Six bosons on Haldane's sphere at 2l = 7 with V₀ and V₂ repulsion

N = 6 bosons share the 8 orbitals of one Landau level on a sphere, a finite shell with l = 7/2. That is one flux quantum above the value 2l = (3/2) N − 3 of Jain's ν = 2/3 state. With n_m the number of pairs of angular momentum 2l − m (m even), and Haldane's pseudopotentials V_m as coefficients,
H = n₀ + 0.75 n₂.
Bound the ground-state energy E.

Bounds are rounded outwards (lower ones down, upper ones up), and the certificate's constant down. Gaps come from the printed numbers.

The 4 numbers n_m ≥ 0 sum to 15. Spread evenly over the pair states they give 9.69, the mean energy of all 1,716 states. The occupations 30000003 of the L_z orbitals give E ≤ 6.31. An unrestricted condensate (30 ms) gives E ≤ 7.76. The best vector in 94 occupation states (8 ms) gives E ≤ 5.89. Gaps to the best upper bound are given as shares of the 3.80 gained below that mean.

Minimizing ⟨H⟩ over mean n_m, under conditions that every state obeys, bounds E from below. The rank-k density multipole has the square G_k = 6 + 2 Σ R_k(m) n_m ≥ 0, where the 6j symbol in R_k(m) = 8(−1)^m{7/2 7/2 7−m; 7/2 7/2 k} makes it a polynomial in x = (7 − m)(8 − m)/31.5 − 1: R₁ = x, R₂ = (63 x² + 2 x − 21)/40.
With G₁ alone, the minimum 4.50 has n₀ = 4.5 and n₄ = 10.5, where R₁ ≈ 0.778, −0.619 and G₁ = 0. Dually, with rounded multipliers, every V_m ≥ 0.4431 + 0.7159 R₁, and Σ R_k n_m ≥ −3, so E ≥ 15·0.4431 − 3·0.7159 ≥ 4.49.
With G₁, …, G₄ alone, the minimum 4.81 has n₀ ≈ 4.82, n₄ ≈ 8.80 and n₆ ≈ 1.39, where R₄ ≈ 0.071, −0.437, 0.365 and G₁ = G₄ = 0. Dually, again with rounded multipliers, every V_m ≥ 0.4956 + 0.6259 R₁ + 0.2476 R₄, so E ≥ 15·0.4956 − 3·0.8735 ≥ 4.81.
Each row gives the bound, and the multipole that its minimum violates most, both from unrounded n_m.
conditions | E ≥ | gap | worst multipole | time
G_k, k ≤ 1 | 4.50 | 37% | G₄ = −2.5 | <1 ms
G_k, k ≤ 2 | 4.50 | 37% | G₄ = −2.5 | <1 ms
G_k, k ≤ 3 | 4.50 | 37% | G₄ = −2.5 | <1 ms
G_k, k ≤ 4 | 4.81 | 28% | all ≥ 0 | <1 ms

A rounded certificate for the full linear program subtracts
0.313 G₁ + 0.124 G₄
from H, leaving the constant −2.6220 and pair energies ≥ 0.4955. So E ≥ 15·0.4955 − 2.6220 ≥ 4.81. The best trial state's excess of 1.08 over that sits, by unrounded values, in G₄ (61%), n₂ (35%) and G₁ (4%).

In all, 4.81 ≤ E ≤ 5.89.

The mean n_m at each optimum, and the structure factor from all the unrounded n_m (uncertified):
m | x | spread evenly | linear program | best trial
0 | 0.78 | 6.25 | 4.82 | 4.26
2 | −0.05 | 4.58 | 0 | 2.16
4 | −0.62 | 2.92 | 8.80 | 5.94
6 | −0.94 | 1.25 | 1.39 | 2.64
G_k/6 for k = 1, …, 7, linear program: 0, 2.26, 2.23, 0, 0.97, 2.36, 1.98.
Best trial: 0.02, 2.09, 1.54, 0.88, 1.22, 1.82, 2.12.

With the same H and other fluxes:
2l | E ≥ | E ≤
5 | 6.42 | 7.05
6 | 5.65 | 6.16
7 | 4.81 | 5.89
8 | 3.54 | 4.25
The cusp E(6) + E(8) − 2E(7) lies between −2.59 and 0.79, which leaves its sign open.